Ground-state conditions on ⟨Z⟩ for the spin-1/2 XXZ model in a field on the pyrochlore lattice, Δ = 2, h = 7

Spins 1/2 with Pauli matrices X, Y, Z sit on the infinite pyrochlore lattice (corner-sharing tetrahedra). Its 3D cell has four sites (A1 to A4), and A2(0,0,−1) is A2 shifted by (0,0,−1) cells. Each cell's twelve bonds are equivalent, with J = 1: A1–A2, A1–A2(0,0,−1), A1–A3, A1–A3(1,0,0), A1–A4, A1–A4(0,1,0), A2–A3, A2–A3(1,0,1), A2–A4, A2–A4(0,1,1), A3–A4, A3–A4(−1,1,0).
H = Σ J (XᵢXⱼ + YᵢYⱼ + Δ ZᵢZⱼ) − h Σ Zᵢ counts each bond once, with Δ = 2 and h = 7. Bound m, the mean of ⟨Z⟩ over the sites, from both sides, for every periodic state that has the least energy per site, e.

Bounds and ranges are rounded outwards (lower ends down, upper ends up). Widths and percentages come from the printed numbers.

Let t be the mean of ⟨XX + YY⟩ over the bonds, z that of ⟨ZZ⟩ over the bonds and m that of ⟨Z⟩ over the sites. Then e = 3t + 6z − 7m. Averaged over spin rotations about z, a bond has ⟨XX⟩ = ⟨YY⟩ = t/2. A ground state is stationary, ⟨[H, O]⟩ = 0 for any local O. It is also stable, ⟨P†[H, P]⟩ ≥ 0, as no local operator P can lower its energy (Bratteli–Kishimoto–Robinson). Both conditions are linear in the state, so they survive averaging over symmetries.

Call A1 site 0 and its neighbours A2, A3, A4, A2(0,0,−1), A3(1,0,0), A4(0,1,0) sites 1 to 6. Then
  [H, X₀]/2i = −7Y₀ + 2Y₀Z₁ + 2Y₀Z₂ + 2Y₀Z₃ + 2Y₀Z₄ + 2Y₀Z₅ + 2Y₀Z₆ − Z₀Y₁ − Z₀Y₂ − Z₀Y₃ − Z₀Y₄ − Z₀Y₅ − Z₀Y₆
  [H, Y₀]/2i = 7X₀ − 2X₀Z₁ − 2X₀Z₂ − 2X₀Z₃ − 2X₀Z₄ − 2X₀Z₅ − 2X₀Z₆ + Z₀X₁ + Z₀X₂ + Z₀X₃ + Z₀X₄ + Z₀X₅ + Z₀X₆
For P = aX₀ + ibY₀, stability reads a²(7m − 12z − 3t) + 2ab(−7 + 12m) + b²(7m − 12z − 3t) ≥ 0 for all real a and b. In particular a = ±b gives 38m − 24z − 6t − 14 ≥ 0 and −10m − 24z − 6t + 14 ≥ 0.

Any state bounds e from above. These repeat a unit along the given cell vectors, perhaps with commuting or disjoint gates on top, so that interval arithmetic can evaluate them on the infinite lattice.
optimized unit | repeated by | e ≤
four unentangled spins | (1,0,0) (0,1,0) (0,0,1) | −3.5 + 10⁻⁶
four spins with 12 commuting gates exp(−iθSᶻSᶻ), one a bond, in local axes | (1,0,0) (0,1,0) (0,0,1) | −3.9097
one 16-site cluster | (1,1,1) (1,−1,1) (1,−1,−1) | −3.8457
one 16-site cluster joined by four 4-site gates | (1,1,1) (1,−1,1) (1,−1,−1) | −3.9505

The matrix ⟨P†Q⟩ over any list of operators is positive semidefinite in every state. A ground state averaged over symmetries keeps its energy, so entries can be equated under translations and 48 point operations, and many vanish or coincide by spin symmetries and time reversal. Optimizing over the remaining entries, or moments, is a semidefinite program, whose dual certificate is verified in interval arithmetic. The list is centred on A1, with 1 included, and reach is the sum of an operator's sites' distances from the centre, in bonds. This positivity uses X, Y, Z to reach 2 (75); H's own bond strings to reach 2 (36); other Pauli strings on bonds to reach 2 (72); products of spins two steps apart to reach 2 (243). Stability uses X, Y, Z to reach 2 (75); bond strings to reach 2 (108). The equations come from those short products O of two listed operators whose commutator needs no new moment. Each row minimizes and maximizes m, and also e where no trial energy is assumed.
row | constraints | moments | equations | m | width, of the possible 2 | e | seconds for m
1 | positivity, and e at most the unentangled state's | 374 | 0 | 0.062 to 0.643 | 29% | ≥ −4.3802 | 2
2 | positivity, and e at most the best trial state's | 374 | 0 | 0.153 to 0.572 | 21% | ≥ −4.3802 | 2
3 | positivity and stationarity, with no trial state | 374 | 2 | −1.000 to 1.000 | 100% | −4.3792 to 13.0001 | 1
4 | row 3, and stability for P on one site | 374 | 2 | 0.126 to 0.678 | 28% | −4.3792 to −2.0416 | 2
5 | row 3, and stability for sums of one-site operators | 446 | 5 | 0.129 to 0.634 | 25% | −4.3792 to −2.1497 | 2
6 | row 5, with bond strings in those sums | 1318 | 59 | 0.131 to 0.608 | 24% | −4.3767 to −2.7474 | 5
7 | row 6 without stationarity | 1318 | 0 | 0.131 to 0.608 | 24% | −4.3802 to −2.7468 | 4
8 | row 6, and e at most the best trial state's | 1318 | 59 | 0.154 to 0.561 | 20% | ≥ −4.3767 | 5
9 | row 8 with longer lists | 2914 | 114 | 0.171 to 0.553 | 19% | ≥ −4.2645 | 26

Row 9 takes X, Y, Z to reach 3 (219); H's own bond strings to reach 4 (144) for positivity and X, Y, Z to reach 3 (219) for stability. The trial energy alone (row 2) leaves a window of 0.419, stability and stationarity alone (row 6) leave 0.477, and together (row 8) they leave 0.407. With no wavefunction at all, the conditions prove e ≤ −2.7474, which is weaker than even the unentangled state.

The rows' certificates aren't printed. Row 9 gives the best lower bound on e, and a trial state the best upper one. So −4.2645 ≤ e ≤ −3.9505, which is 0.4505 to 0.7645 below the unentangled state's −3.5. Diagonalizing 16 sites with periods (1,1,1) (1,−1,1) (1,−1,−1) gives an uncertified −4.0624.
The result is 0.171 ≤ m ≤ 0.553, from row 9. The unentangled state has 0.500, and the best trial state has 0.500. Row 8 also bounds other symmetry-averaged means:
mean | proved range
t | −0.489 to −0.173
z | −0.269 to 0.133
XX on A1–A2(1,0,0) (2 steps apart) | −0.139 to 0.184
XX on A1–A1(1,0,0) (2 steps apart) | −0.238 to 0.391
XX on A1–A1(1,−1,0) (3 steps apart) | −0.365 to 0.578
XX on A1–A2(1,−1,0) (3 steps apart) | −0.328 to 0.327

At other fields, row 6 needs no trial state to give:
h | m | e | width of e's range, relative to its lower end
1 | −0.207 to 0.317 | −3.1285 to −1.1543 | 63%
3 | −0.096 to 0.421 | −3.3353 to −1.4162 | 58%
5 | 0.016 to 0.522 | −3.7510 to −1.9382 | 48%
9 | 0.249 to 0.702 | −5.2016 to −3.8819 | 25%
11 | 0.370 to 0.777 | −6.1986 to −5.3189 | 14%
15 | 0.999 to 1.000 | −9.0001 to −8.9999 | 0.0022%